Six quantum particles joined as a network of 8 bonds: bounds from springs

Six distinguishable particles of mass 1 move in the three-dimensional continuum at zero total momentum. They are bonded along 12, 15, 16, 23, 26, 34, 36, 45, and H = Σpᵢ²/2mᵢ + Σ_bonds v(r), with ħ = 1. Bound the ground-state energy E for v = √r and v = r.

Bounds are rounded outwards (lower ones down, upper ones up), and the constants in their formulas in the safe direction; error margins can move even an exact value by one in its last digit. Percentages come from the printed numbers.

If the kinetic energy is at least Σap², with each p conjugate to its bond, then E is at least the sum of the lowest levels e(a) of ap² + v. The naive split divides each particle's 1/2m equally among its bonds. Any springs kr²/2 on the bonds give a split that wastes nothing: if their ground state has ⟨r²⟩ = (3/2)D on a bond, then a = kD²/2 and p = Σₗ⟨rₗ·r⟩pₗ/⟨r²⟩ (optimized Hall–Post). In the tables D, a and e are rounded down in turn, and sums count each bond of a row. For k = 1 the normal modes' z = ω² solve (z − 2)(z − 4)²(z² − 6z + 6) = 0, and are 1.27, 2, 4, 4, 4.73, so Σω = ΣD ≈ 8.716.
bonds | naive a | D | a
12, 16, 23, 36 | 1/6 + 1/6 = 1/3 | 1.040173 | 0.540979
15, 34 | 1/6 + 1/4 = 5/12 | 1.173887 | 0.689005
26 | 1/6 + 1/6 = 1/3 | 0.999999 | 0.499999
45 | 1/4 + 1/4 = 1/2 | 1.207106 | 0.728552

For v = √r, scaling gives e(a) ≥ 1.83339 a^(1/5). The best springs obey k ∝ 1/D^(3/4), solved by iteration (0.05 s) and rounded.
bond | naive e | e at k = 1 | tuned k | D | a | e
12 (×4) | 1.471 | 1.62140 | 0.96 | 1.06534 | 0.54477 | 1.62366
15 (×2) | 1.538 | 1.70176 | 0.84 | 1.27227 | 0.67984 | 1.69721
26 | 1.471 | 1.59605 | 1 | 1.01015 | 0.51020 | 1.60251
45 | 1.596 | 1.72086 | 0.81 | 1.33000 | 0.71640 | 1.71508
Summing over bonds gives E ≥ 12.027 (naive), 13.20603 (k = 1) and 13.20665 (tuned k). Parabolas α + 0.201 kr²/2 that touch v lie above it, so envelope theory gives Σα + (3/2)Σω ≤ 8.381 + 12.474 × √0.201, and E ≤ 13.974. A Gaussian with variances sD has ⟨H⟩ ≤ 3.11843/s + 10.1922 s^(1/4), so E ≤ 13.266 at s = 1.18. Write it as exp(−ρ²/4s). Any function of this hyperradius ρ sees at most −0.831582∇² + 5.24483 √ρ in 15 dimensions, the operator that reproduces those terms, so E ≤ 13.251. A sum of 50 Gaussians reaches 13.228 (13 s).
Thus 13.20665 ≤ E ≤ 13.228. Relative to the best upper bound, the three splits fall short by 9.1%, 0.17% and 0.16%, and the envelope misses by 5.6%. Tuning the springs closes 3% of the gap left at k = 1.

For v = r, scaling gives e(a) ≥ 2.3381 a^(1/3). The best springs obey k ∝ 1/√D, solved by iteration (0.07 s) and rounded.
bond | naive e | e at k = 1 | tuned k | D | a | e
12 (×4) | 1.621 | 1.905123 | 0.98 | 1.053423 | 0.543753 | 1.908374
15 (×2) | 1.746 | 2.065081 | 0.9 | 1.231285 | 0.682228 | 2.058288
26 | 1.621 | 1.855749 | 1 | 1.005037 | 0.505049 | 1.861976
45 | 1.855 | 2.103858 | 0.89 | 1.274771 | 0.723143 | 2.098639
Summing over bonds gives E ≥ 13.452 (naive), 15.710261 (k = 1) and 15.710687 (tuned k). Parabolas α + 0.76 kr²/2 that touch v lie above it, so envelope theory gives Σα + (3/2)Σω ≤ 5.545 + 12.728 × √0.76, and E ≤ 16.642. A Gaussian with variances sD has ⟨H⟩ ≤ 3.18200/s + 13.4943 √s, so E ≤ 15.756 at s = 0.606. Functions of its hyperradius see at most −0.848534∇² + 3.54273 ρ in 15 dimensions, so E ≤ 15.744. A sum of 50 Gaussians reaches 15.727 (14 s).
Thus 15.710687 ≤ E ≤ 15.727. Relative to the best upper bound, the three splits fall short by 14%, 0.11% and 0.10%, and the envelope misses by 5.8%. Tuning the springs closes 3% of the gap left at k = 1.